Thermal correlation of the spin-½ XY antiferromagnet on the square lattice with two types of bond at T = 10

The infinite square lattice has sites A and B in each cell (x,y). With a bare letter meaning cell 0, the bonds of type 1 are the translates of A–A(0,1), A–B and A–B(−1,0); those of type 2 are the translates of B–B(0,1). Each site has Pauli matrices X, Y, Z, and H is the sum of XᵢXⱼ + YᵢYⱼ over bonds of type 1 and 2 XᵢXⱼ + 2 YᵢYⱼ over bonds of type 2. Bound ⟨X₁X₂⟩, where spin 1 is on B and spin 2 is on B(0,1), in any equilibrium state at temperature T = 10 that has all of H's symmetries.

Bounds are rounded outwards (lower ones down, upper ones up), unless marked "about". Gaps come from the printed numbers.

In equilibrium no local operator a can lower the free energy, which gives the energy–entropy balance ⟨a†[H,a]⟩/T ≥ ⟨a†a⟩ ln(⟨a†a⟩/⟨aa†⟩). The right side is convex, and so at least its tangent (1 + t)⟨a†a⟩ − c⟨aa†⟩ whenever c ≥ eᵗ.

Number the nearby sites 3 = A, 4 = A(1,0), 5 = B(0,−1), 6 = A(0,1), 7 = A(1,1), 8 = B(0,2). Then [H, X₁] = −2iZ₁Y₃ − 2iZ₁Y₄ − 4iZ₁Y₂ − 4iZ₁Y₅ and [H, Z₁] = −2iY₁X₃ + 2iX₁Y₃ − 2iY₁X₄ + 2iX₁Y₄ − 4iY₁X₂ − 4iY₁X₅ + 4iX₁Y₂ + 4iX₁Y₅, and so on. Symmetry, with complex conjugation, reduces the averages needed below to m₁ = ⟨X₁X₂⟩, m₂ = ⟨Z₁Z₂⟩, m₃ = ⟨X₁X₃⟩, m₄ = ⟨X₂X₃⟩ and m₅ = ⟨X₂X₅⟩. Each inequality is scaled to whole numbers.

For a lower bound:
a = X₂ − X₁ − iY₁Z₂ + iZ₁Y₂ has ⟨a†a⟩ = 4 − 8m₁ − 4m₂, ⟨aa†⟩ = 4 + 4m₂ and ⟨a†[H,a]⟩ = 16 − 64m₁ − 16m₂ − 32m₃ + 32m₄ + 32m₅, and with t = 3/2, c = 9/2 gives 12 + 17m₁ + 33m₂ − 4m₃ + 4m₄ + 4m₅ ≥ 0.
a = Z₂ − iX₁Y₂ + iY₁X₂ − Z₁ has ⟨a†a⟩ = 4 − 8m₁ − 4m₂, ⟨aa†⟩ = 4 + 8m₁ − 4m₂ and ⟨a†[H,a]⟩ = 32 − 96m₁ − 32m₂ − 32m₃ + 32m₄ + 32m₅, and with t = 3/2, c = 9/2 gives 7 + 29m₁ − 7m₂ − 2m₃ + 2m₄ + 2m₅ ≥ 0.
Added with weights 1, 5, these make 47 + 162m₁ − 2m₂ − 14m₃ + 14m₄ + 14m₅ ≥ 0. As no m exceeds 1 in size, m₁ ≥ −91/162, about −0.562.

For an upper bound:
a = X₁X₂ + Y₁Y₂ + Z₁Z₂ has ⟨a†a⟩ = 3 − 4m₁ − 2m₂, ⟨aa†⟩ = 3 − 4m₁ − 2m₂ and ⟨a†[H,a]⟩ = −32m₁ − 32m₃ + 32m₄ + 32m₅, and with t = 0, c = 1 gives −m₁ − m₃ + m₄ + m₅ ≥ 0.
a = X₂ − X₁ + iY₁Z₂ − iZ₁Y₂ has ⟨a†a⟩ = 4 + 4m₂, ⟨aa†⟩ = 4 − 8m₁ − 4m₂ and ⟨a†[H,a]⟩ = −16 − 32m₁ − 16m₂ − 32m₃, and with t = 1/4, c = 9/7 gives −51 − 472m₁ − 411m₂ − 112m₃ ≥ 0.
a = Z₂ + iX₁Y₂ − iY₁X₂ − Z₁ has ⟨a†a⟩ = 4 + 8m₁ − 4m₂, ⟨aa†⟩ = 4 − 8m₁ − 4m₂ and ⟨a†[H,a]⟩ = −32 − 96m₁ + 32m₂ − 32m₃ − 32m₄ − 32m₅, and with t = 1/2, c = 5/3 gives −19 − 262m₁ + 19m₂ − 24m₃ − 24m₄ − 24m₅ ≥ 0.
Added with weights 444, 1, 19, these make −412 − 5894m₁ − 50m₂ − 1012m₃ − 12m₄ − 12m₅ ≥ 0. As no m exceeds 1 in size, m₁ ≤ 337/2947, about 0.114.

Imposing this for every a on k connected sites, at 12 equally spaced t up to ±1.1, with stationarity and positive density matrices on k + 1 sites, is a semidefinite program. Gaps are relative to the size of a 14-site cluster's uncertified −0.19.
k | shapes of k sites | unknown averages | m₁ ≥ | m₁ ≤ | gap | time
1 | 2 | 6 | −1.000 | 0.504 | 792% | 0.09 s
2 | 3 | 16 | −0.353 | −0.079 | 144% | 0.2 s
3 | 6 | 171 | −0.284 | −0.124 | 84% | 3 s

At k = 3, the range is [−0.708, 0.708] without the balance inequalities, [−0.689, −0.108] with only the negative t, [−0.286, −0.102] with only the positive t, and [−0.297, −0.121] with four t up to ±0.9. Leaving out stationarity changes neither end by as much as 0.001. At other temperatures, with the t spaced to suit, it is [−0.054, −0.045] at T = 40, [−0.118, −0.082] at T = 20, [−0.599, −0.126] at T = 5 and [−0.693, −0.063] at T = 5/2.